One electron on the bare nuclei of C₃H₈Si (SMILES [SiH3]C1CC1)

The 12 nuclei of C₃H₈Si are fixed by this idealized Z-matrix, in bohr and degrees:
Si1
C2 Si1 3.55
C3 C2 2.85 Si1 119.5
C4 C3 2.85 C2 60 Si1 −109
H5 Si1 2.8 C2 110 C3 −85
H6 Si1 2.8 C2 110.5 C3 35
H7 Si1 2.8 C2 110 C3 155
H8 C2 2.05 Si1 113.5 H5 60
H9 C3 2.05 C2 120.5 C4 106
H10 C3 2.05 C2 118 C4 −108
H11 C4 2.05 C2 120.5 C3 −106
H12 C4 2.05 C2 118 C3 108
One nonrelativistic electron in ℝ³ has H = −½Δ − Σ Zᵢ/rᵢ in atomic units. We enclose the deepest levels of this ion, C₃H₈Si³⁹⁺.

Bounds are rounded outwards (lower ones down, upper ones up). Percentages come from the printed numbers.

Near a nucleus Z, the other 11 attract by Φ + U₁ + U₂ + …, where the multipole Uₗ has the angular mean square (Mₗrˡ)²/(2l+1), so M₁ is the field. Its 1s level should be near e = −Z²/2 − Φ. Distances are shown rounded, but all sums use them unrounded.
Si1: Φ = 6/3.55 + 2×6/5.54 + 3×1/2.8 + 1/4.75 + 2×1/5.79 + 2×1/7.26 ≈ 5.759, so e ≈ −103.759. The fields, 0.48 from C2, 0.20 from C4, 0.20 from C3, 0.13 from H5 and 7 more, combine to M₁ = 0.828; M₂ = 0.159 and M₃ = 0.073.

Cutting space into disjoint balls and their exterior, with Neumann conditions, lowers every level. For a nucleus alone in a ball of radius d, the slopes of hydrogen's regular s and p solutions at Zd give floors, in units of Z²: Si (d = 1) has its first two levels above −0.501×196 and −0.127×196; C (d = 0.7) has no level under −0.522×36; H (d = 0.6) has no level under −2.557. In Si1's ball the others attract by at most Σ Z/(distance − 1) ≈ 6/2.55 + 2×6/4.54 + 3×1/1.8 + 1/3.75 + 2×1/4.79 + 2×1/6.26, which rounds up to 7.7. The exterior's potential is harmonic, so it is lowest on some ball's surface. For each ball, here are that attraction, the floors under its first two levels, and the floor under the potential on its surface.
ball | others | first | second | surface
Si1 | 7.7 | −105.9 | −32.6 | −21.7
C2 | 13.1 | −31.9 | – | −21.7
C3 | 11.3 | −30.1 | – | −19.9
C4 | 11.4 | −30.2 | – | −20.0
H8 (the worst H) | 12.3 | −14.9 | – | −14.0
So at most one level lies under ρ = −32.6, set by Si1's second level, and the ground energy is at least −105.9, against −800 for the united atom. The balls tried give no ρ a full hartree above the 1s levels of C, so those aren't enclosed.

With that count, Temple's lower bound lies about σ²/(−32.6 − e) under the energy of a trial function with variance σ². A plain 1s has σ² ≈ M₁²/Z² + 9M₂²/2Z⁴ + 45M₃²/Z⁶. The factor 1 + Σ Uₗ(1/(lZ²) + r/((l+1)Z)), over l ≤ L, cancels those multipoles and gains about 9M₁²/4Z⁴ + 15M₂²/2Z⁶ + 525M₃²/8Z⁸.
Si1: σ² ≈ 0.828²/196 + 0.159²/8537 + 0.073²/167323 ≈ 0.0035, and with every remainder bounded it is at most 0.0035, costing 0.0035/71.2 = 4.9×10⁻⁵. Polarizing gains 4.0×10⁻⁵ + 2.5×10⁻⁸ + 2.4×10⁻¹⁰, and leaves σ² ≤ 3.3×10⁻⁶, 4.5×10⁻⁸, 1.2×10⁻⁸ for L = 1, 2, 3.

Temple's and Ritz's bounds take 0.1 s of interval arithmetic. The table has the level's enclosure without polarization, its widths before rounding as L grows, and the best enclosure.
level | near | L=0 | widths at L=1, 2, 3 | best | width/Φ
1 | Si1 | [−103.759284, −103.759234] | 5×10⁻⁸, 6×10⁻¹⁰, 2×10⁻¹⁰ | [−103.759274486, −103.759274485] | 2×10⁻⁸%

To more digits Si1's e is in [−103.7592344, −103.7592343], so level 1 lies between 4.00×10⁻⁵ and 4.02×10⁻⁵ below it. The balls' −105.9 was 2.1% too low.